Bounds on ⟨1/r₁₂⟩ and ⟨1/r₂⟩ in the lowest S state of charges −2, −1, +4 with masses 4, 1, ∞

Particles 1, 2 and 3 have charges −2, −1, +4 and masses 4, 1, ∞, and move in continuous space. With ħ = 1,
H = p₁²/8 + p₂²/2 − 8/r₁ − 4/r₂ + 2/r₁₂,
where r₁ and r₂ are measured from particle 3.
The S sector has L = 0 and even parity. Enclose ⟨1/r₁₂⟩ and ⟨1/r₂⟩ in the lowest S state of the exact problem.

Bounds and intervals are rounded outwards (lower ends down, upper ends up). Percentages come from the printed bounds.

Let E(h) be the sector's lowest level for H + hO. The exact state of H is a trial function for it, so E(h) ≤ E(0) + h⟨O⟩, and for h > 0
(E(h) − E(0))/h ≤ ⟨O⟩ ≤ (E(0) − E(−h))/h.
Both sides need lower bounds on E(±h), but only an upper bound on E(0), which Rayleigh–Ritz gives. The lower bounds are Temple's E ≥ ⟨H⟩ − σ²/(ρ − ⟨H⟩), with σ² the variance of Lehmann's optimal function. The number ρ bounds the second level of H ± hO from below. It comes from a comparison atom with a fixed centre, by Bazley's projection, which replaces 1/r₁₂ by the inverse of the matrix of r₁₂ on a few hydrogenic states. If each energy is enclosed to within δ, then for small h the interval's width is about |E″|h + 2δ/h, and the two errors balance at h = √(2δ/|E″|).

O = 1/r₁₂ in the S state. The functions are
ψ = P(Ω) exp(−32r₁ − 3.4r₂) + P(Ω − 1) exp(−32r₁ − 16r₂) + P(Ω − 2) exp(−32r₁ − 73r₂),
where each P(n) is any polynomial of degree n in r₁, r₂, r₁₂ (absent for n < 0).
h | ⟨O⟩ at Ω = 2 (15 terms, 0.2 s) | ⟨O⟩ at Ω = 4 (65 terms, 2 s) | ⟨O⟩ at Ω = 6 (175 terms, 20 s)
0.2 | [0.8, 2.9] | [1.91, 2.14] | [1.92, 2.13]
0.06 | [−1.2, 5.0] | [1.96, 2.09] | [1.994, 2.059]
0.02 | [−8, 11] | [1.93, 2.12] | [2.009, 2.045]
0.006 | [−29, 32] | [1.74, 2.31] | [1.999, 2.055]
0.002 | [−89, 92] | [1.1, 2.9] | [1.95, 2.11]
0.0006 | [−299, 303] | [−0.8, 4.8] | [1.78, 2.27]
At h = −0.02, H + hO = 0.125p₁² + 0.5p₂² − 8/r₁ − 4/r₂ + 1.98/r₁₂. Without the repulsion its second level is 1s2s at −130.00, and projecting on 7 states gives −128.60, so ρ = −128.6. The last column's entry at h = 0.02 comes from E(−0.02) ≥ −130.075354, E(0) ≤ −130.034472 and E(0.02) ≥ −129.994278, and the others likewise from bounds that aren't shown. The Ritz functions themselves give ⟨O⟩ = 2.055, 2.027 and 2.027, uncertified. Second differences of Ritz values give |E″| ≈ 0.99, so the balance predicts h ≈ 0.059 at Ω = 4 (δ = 0.0017) and h ≈ 0.017 at Ω = 6 (δ = 1.5e-4), and is quoted only where it fits the table.

O = 1/r₂ in the S state.
h | ⟨O⟩ at Ω = 2 (15 terms, 0.2 s) | ⟨O⟩ at Ω = 4 (65 terms, 2 s) | ⟨O⟩ at Ω = 6 (175 terms, 20 s)
0.2 | [0.9, 3.1] | [1.93, 2.17] | [1.94, 2.16]
0.06 | [−1.1, 5.1] | [1.98, 2.11] | [2.014, 2.083]
0.02 | [−8, 12] | [1.95, 2.15] | [2.030, 2.067]
0.006 | [−29, 33] | [1.76, 2.33] | [2.020, 2.076]
0.002 | [−89, 93] | [1.2, 2.9] | [1.97, 2.13]
0.0006 | [−299, 303] | [−0.8, 4.9] | [1.80, 2.30]
At h = −0.02, H + hO = 0.125p₁² + 0.5p₂² − 8/r₁ − 4.02/r₂ + 2/r₁₂. Without the repulsion its second level is 1s2s at −130.02, and projecting on 7 states gives −128.60, so ρ = −128.6. The last column's entry at h = 0.02 comes from E(−0.02) ≥ −130.075795, E(0) ≤ −130.034472 and E(0.02) ≥ −129.993859, and the others likewise from bounds that aren't shown. The Ritz functions themselves give ⟨O⟩ = 2.077, 2.049 and 2.048, uncertified. Second differences of Ritz values give |E″| ≈ 1.0, so the balance predicts h ≈ 0.058 at Ω = 4 (δ = 0.0017) and h ≈ 0.017 at Ω = 6 (δ = 1.5e-4), and is quoted only where it fits the table.

What follows, from the best two ends in each table.
2.009 ≤ ⟨1/r₁₂⟩ ≤ 2.045, a width of 1.8% of its midpoint. By Jensen's inequality ⟨r₁₂⟩ ≥ 0.488.
2.030 ≤ ⟨1/r₂⟩ ≤ 2.067, a width of 1.8% of its midpoint. By Jensen's inequality ⟨r₂⟩ ≥ 0.483.